A quantum dot of six unit cubes in two layers

Layer 1:
· A ·
B C D

Layer 2:
· · ·
E F ·

Layers are stacked along z, with x to the right and y up the page. Bound the lowest eigenvalue λ of the continuum −∇² in the union of A to F, with ψ = 0 on its surface. Then bound the probabilities of some well-occupied cubes.

Bounds, including those on probabilities, are rounded outwards (lower ones down, upper ones up). Gaps and the probabilities' ranges come from the printed bounds.

Enlarging the dot lowers λ, so the enclosing 3×2×2 box gives λ ≥ π²(1/9 + 1/4 + 1/4) ≥ 6.031. The ball of the same volume 6, with a radius just under 1.1273, lies lower too (Faber–Krahn), so λ ≥ π²/1.1273² ≥ 7.766. Along a wall-to-wall chord of length ℓ, the kinetic energy is at least π²/ℓ² per unit probability. Summed over the axis-parallel chords through a point, 1/ℓ² is 1/9 + 1/4 + 1/4 = 11/18 in C; 1/9 + 1/4 + 1 = 49/36 in B; 1/4 + 1/4 + 1 = 3/2 in E and F; 1/9 + 1 + 1 = 19/9 in D; 1/4 + 1 + 1 = 9/4 in A. So λ ≥ 11π²/18 ≥ 6.031.

A plane section, which costs at least its own lowest level (certified separately), can replace two of the chords. Each cube then pays for its section and for the chord normal to it.

normal | sections and their lower bounds | a cheapest cube | λ ≥
x | ACF 9.58; BE 12.33; D 19.73 | C: 9.58 + π²/9 | 10.67
y | BCDEF 4.69; A 19.73 | C: 4.69 + π²/4 | 7.15
z | ABCD 8.10; EF 12.33 | B: 8.10 + π²/4 | 10.56

The inscribed 2×1×2 box BCEF gives λ ≤ 3π²/2 ≤ 14.81. A better trial state mixes the normalized ground states of three boxes, each extended by zero: u₁ on BCEF (2×1×2, level 14.81), u₂ on BCD (3×1×1, level 20.84) and u₃ on AC (1×2×1, level 22.21). Where they overlap, (∫uᵢuⱼ, ∫∇uᵢ·∇uⱼ) is (0.486, 6.54) for u₁u₂; (0.216, 1.61) for u₁u₃; (0.429, 5.78) for u₂u₃. These are rounded to the safe side, and ψ = 10u₁ + u₂ + 2u₃ has ∫ψ² ≥ 125.076 and ∫|∇ψ|² ≤ 1809, so λ ≤ 14.47.

Hersch's method gives each shared face its own number p, and adds p∫ψ² over that face to the energy on one side and −p∫ψ² on the other, which changes nothing in total. Each cube then separates into intervals with these Robin coefficients at their ends (∞ at walls), and λ is at least the lowest cube's level. The table gives each interval's two coefficients and its ground state, with rounded constants and coordinates measured within the cube, and adds up the exact levels, each rounded down.

cube | x ends: ground state | y | z | level ≥
A | (∞, ∞): sin(πx) | (−2.6, ∞): sinh(2.57(1−y)) | (∞, ∞): sin(πz) | 9.86 − 6.61 + 9.86 = 13.11
B | (∞, −1): x | (∞, ∞): sin(πy) | (∞, 0.3): sin(1.74z) | 9.86 + 3.03 = 12.89
C | (1, 2.6): sin(1.59(1−x) + 0.55) | (∞, 2.6): sin(2.40y) | (∞, 1.2): sin(2.09z) | 2.51 + 5.74 + 4.37 = 12.62
D | (−2.6, ∞): sinh(2.57(1−x)) | (∞, ∞): sin(πy) | (∞, ∞): sin(πz) | −6.61 + 9.86 + 9.86 = 13.11
E | (∞, −0.6): sin(1.05x) | (∞, ∞): sin(πy) | (−0.3, ∞): sin(1.35(1−z)) | 1.10 + 9.86 + 1.82 = 12.78
F | (0.6, ∞): sin(1.88(1−x)) | (∞, ∞): sin(πy) | (−1.2, ∞): sinh(0.790(1−z)) | 3.53 + 9.86 − 0.63 = 12.76

Hence λ ≥ 12.62, set by C, which beats the planes' 10.67. Subdividing tightens this. Each row below uses the optimal p on its grid for the lower bound, and Rayleigh–Ritz with piecewise triquadratic functions for the upper one. Graded parts grow as 1:3:5 from both ends.

parts per side | numbers p | functions | lower | upper | gap/upper | time
1 | 6 | 13 | 12.76 | 13.95 | 8.5% | 10 ms
2 equal | 96 | 219 | 12.99 | 13.75 | 5.5% | 40 ms
4 equal | 960 | 2359 | 13.28 | 13.64 | 2.6% | 0.2 s
4 graded | 960 | 2359 | 13.38 | 13.62 | 1.8% | 0.2 s
6 graded | 3456 | 8723 | 13.47 | 13.60 | 0.96% | 1.3 s

Add a potential ±v where the ground state has probability P. As a trial state it gives λ(±v) ≤ λ ± vP, so with λ ≤ 13.60, Hersch's lower bounds on λ(+v) and λ(−v) confine P.

place | v | λ(+v) ≥ | λ(−v) ≥ | proved range of P | best trial state
C | 2 | 14.21 | 12.37 | 30.5% to 61.5% | 44.7%
F | 5 | 14.10 | 12.06 | 10.0% to 30.8% | 19.4%
B | 5 | 13.99 | 12.17 | 7.8% to 28.6% | 17.4%